An image state outside a dielectric

The image charge is 0.5, and its plane lies β = 0.5 behind the wall, so v = 0.125/(z + 0.5). In atomic units H = −½ d²/dz² + V on the continuum z > 0, with a hard wall at 0 and V = −v. Enclose E, the lowest level.

Bounds are rounded outwards (lower ones down, upper ones up), and coefficients so as to lower each tangent and raise the parabola. Gaps and percentages come from the printed numbers.

Near 0, v ≈ 0.25 − 0.5z, and far out v ≈ 0.125/z − 0.0625/z². Since V ≥ −0.125/z, the Coulomb level with no nodes, n = 1, gives E ≥ −0.125²/(2·1²) = −1/128. V is convex in 1/z, so it lies above its tangent at z = 9, −0.0007 − 0.1122/z. Hence E ≥ −0.0007 − 0.1122²/(2·1²) ≥ −0.007. V is concave in z², so it lies below the parabola −0.00953 + 0.000008651z² that touches at z = 19. Its frequency is ω = √0.000017302, so E ≤ −0.00953 + 1.5ω ≤ −0.00329.

The positive function ψ = z (z + 1.1)^(0.088) exp(−0.114z) has
  Hψ/ψ = V − 0.006498 + 0.034/z + 0.090032/(z + 1.1) + 0.040128/(z + 1.1)².
Interval arithmetic shows that this exceeds −0.00661 everywhere, so by Barta's theorem E does too.
Some values, each from the unrounded v:
z | z·v | V | tangent | parabola | Hψ/ψ
0.4 | 0.0556 | −0.139 | −0.281 | −0.00953 | 0.0175
1 | 0.0833 | −0.0833 | −0.113 | −0.00952 | −0.00386
3 | 0.107 | −0.0357 | −0.0381 | −0.00945 | −0.00653
7 | 0.117 | −0.0167 | −0.0167 | −0.00911 | −0.00658
10 | 0.119 | −0.0119 | −0.0119 | −0.00866 | −0.00657
20 | 0.122 | −0.00610 | −0.00631 | −0.00607 | −0.00654
30 | 0.123 | −0.00410 | −0.00444 | −0.00174 | −0.00653
70 | 0.124 | −0.00177 | −0.00230 | 0.0329 | −0.00651

Temple's E ≥ ⟨H⟩ − variance/(ρ − ⟨H⟩) needs a floor ρ under all but one level. The tangent at z = 33, with n = 2, gives −0.000056 − 0.1213²/(2·2²) ≥ −0.001896. That is used as ρ. The trial φ = z (1 + 0.17z)exp(−0.17z) has Hφ = z (0.04335 − 0.0024565z)exp(−0.17z) + Vφ, so ⟨H⟩ ≈ 0.006193 − 0.012595 = −0.006402, the first term being kinetic, with variance 1.03e-5. Subtracting 1.03e-5/0.00451 gives E ≥ −0.0087.

Lehmann's and Ritz's bounds from z (1 + αz)exp(−αz), with a geometric sequence of α chosen afresh in each row. The moments (uncertified) are Ritz's, and the variance is that of the mixture with the highest Temple bound. Gaps are relative to the binding at the best upper bound.
functions | first α | ratio | ⟨z⟩ | ⟨v⟩ | variance | lower | upper | gap/binding | seconds, given the α
1 | 0.17 | – | 12.6 | 0.0126 | 1.0e-5 | −0.0087 | −0.0064 | 0.35 | 0.007
2 | 0.15 | 3 | 13.6 | 0.0122 | 8.8e-7 | −0.00672 | −0.00652 | 0.031 | 0.009
3 | 0.15 | 3 | 13.6 | 0.0122 | 2.5e-7 | −0.006581 | −0.006528 | 0.0081 | 0.01
5 | 0.08 | 2 | 13.8 | 0.0122 | 1.3e-7 | −0.0065422 | −0.0065343 | 0.0012 | 0.01
8 | 0.1 | 1.5 | 13.9 | 0.0122 | 2.7e-9 | −0.00653790 | −0.00653748 | 6.4e-5 | 0.02
12 | 0.06 | 1.5 | 13.9 | 0.0122 | 5.1e-12 | −0.00653752895 | −0.00653752827 | 1.0e-7 | 0.03

So −0.00653752895 ≤ E ≤ −0.00653752827. Half of the variance comes from z < 1.3 with one function, and from z < 95 with 12. Relative to the binding energy, the earlier lower bounds fall short of the best upper one by 20% (Coulomb), 7.1% (tangent) and 1.1% (Barta). The state is bound by about 178 meV, 0.74 nm above the wall on average.

Some low levels:
level | tangent | parabola | lower | upper
1 | −0.007 | −0.00329 | −0.0065376 | −0.0065375
2 | −0.001896 | −0.000631 | −0.0017824 | −0.0017823
3 | −0.000858 | −0.000257 | −0.0008165 | −0.0008162
4 | −0.000485 | −0.0001385 | −0.0004667 | −0.0004661
The first two levels' upper bounds give binding energies in the ratio 3.7, against 4 for 1/z.